The Neumann gap of an undecomino

· · A · ·
· · B C ·
D E F G H
I J K · ·

With ∂ψ/∂n = 0 on the boundary of these 11 unit squares, the continuum −∇² has λ₁ = 0. Bound λ₂. Where is its eigenfunction steepest?

Bounds are rounded outwards (lower ones down, upper ones up). Widths come from the printed bounds.

Let m be the mean of ψ on a square. Over adjacent pairs, Σ(m − m′)² ≤ ∫|∇ψ|², and the variance within the squares is at most ∫|∇ψ|²/π². Adding the variances between and within them gives 1/λ₂ ≤ 1/a + 1/π², where a is the gap of the squares' graph Laplacian.

Dropping CG, DI and EJ leaves a tree. Join every pair of squares by its path. By Cauchy–Schwarz, 11/a is at most the largest total length of the paths through one link.

link | smaller side | sizes | each side's summed distances to it | total length
FK | IJK | 3, 8 | 3, 11 | 3×8 + 8×3 + 3×11 = 81
BF | ABC | 3, 8 | 2, 12 | 3×8 + 8×2 + 3×12 = 76
JK | IJ | 2, 9 | 1, 19 | 2×9 + 9×1 + 2×19 = 65
EF | DE | 2, 9 | 1, 14 | 2×9 + 9×1 + 2×14 = 55
FG | GH | 2, 9 | 1, 14 | 2×9 + 9×1 + 2×14 = 55
IJ | I | 1, 10 | 0, 28 | 10 + 28 = 38
DE | D | 1, 10 | 0, 23 | 10 + 23 = 33
GH | H | 1, 10 | 0, 23 | 10 + 23 = 33
AB | A | 1, 10 | 0, 21 | 10 + 21 = 31
BC | C | 1, 10 | 0, 21 | 10 + 21 = 31

So a ≥ 11/81 and λ₂ ≥ 0.133. The full Laplacian has the diagonal (1, 3, 2, 2, 3, 4, 3, 1, 2, 3, 2). With 0.302 taken off it, the pivots are 0.698, 1.27, 0.908, 1.70, 2.11, 1.75, −0.409, 3.15, 0.949, 0.528, 0.016. Only G's is negative, so a > 0.302 and λ₂ ≥ 0.293. From above, try a bilinear ψ with these corner values:

  ·   · −20 −20   ·   ·
  ·   · −17 −16 −16   ·
 23  19   0 −11 −17 −21
 24  19   9  −2 −18 −21
 24  20  12   8   ·   ·

Summed from A to K, ∫|∇ψ|² = (76 + 1020 + 114 + 124 + 1464 + 1212 + 922 + 76 + 124 + 514 + 640)/6 = 3143/3, ∫ψ² = (12028 + 4830 + 8148 + 16318 + 5682 + 642 + 5620 + 13378 + 17092 + 8356 + 1948)/36 = 47021/18 and ∫ψ = 0. Without its mean, ψ gives λ₂ ≤ 0.402. On triangles of diameter h, Crouzeix–Raviart elements with Liu's correction, and conforming linear ones, give these lower and upper bounds:

h | edges | lower | upper | width/upper | time
1 | 75 | 0.318 | 0.407 | 22% | 7 ms
1/2 | 282 | 0.345 | 0.379 | 9.0% | 10 ms
1/4 | 1092 | 0.355 | 0.368 | 3.5% | 30 ms
1/8 | 4296 | 0.3592 | 0.3641 | 1.3% | 0.2 s (also bounding λ₃ to λ₆)

As the last mesh also gives λ₃ ≥ 0.757, the level is simple. An accurate trial state spends these percentages of its kinetic energy in each square, uncertified:

 ·  ·  1  ·  ·
 ·  · 13  2  ·
 3 20 27 12  2
 2  8 10  ·  ·

B, E and F take 60% of it, on 27% of the area.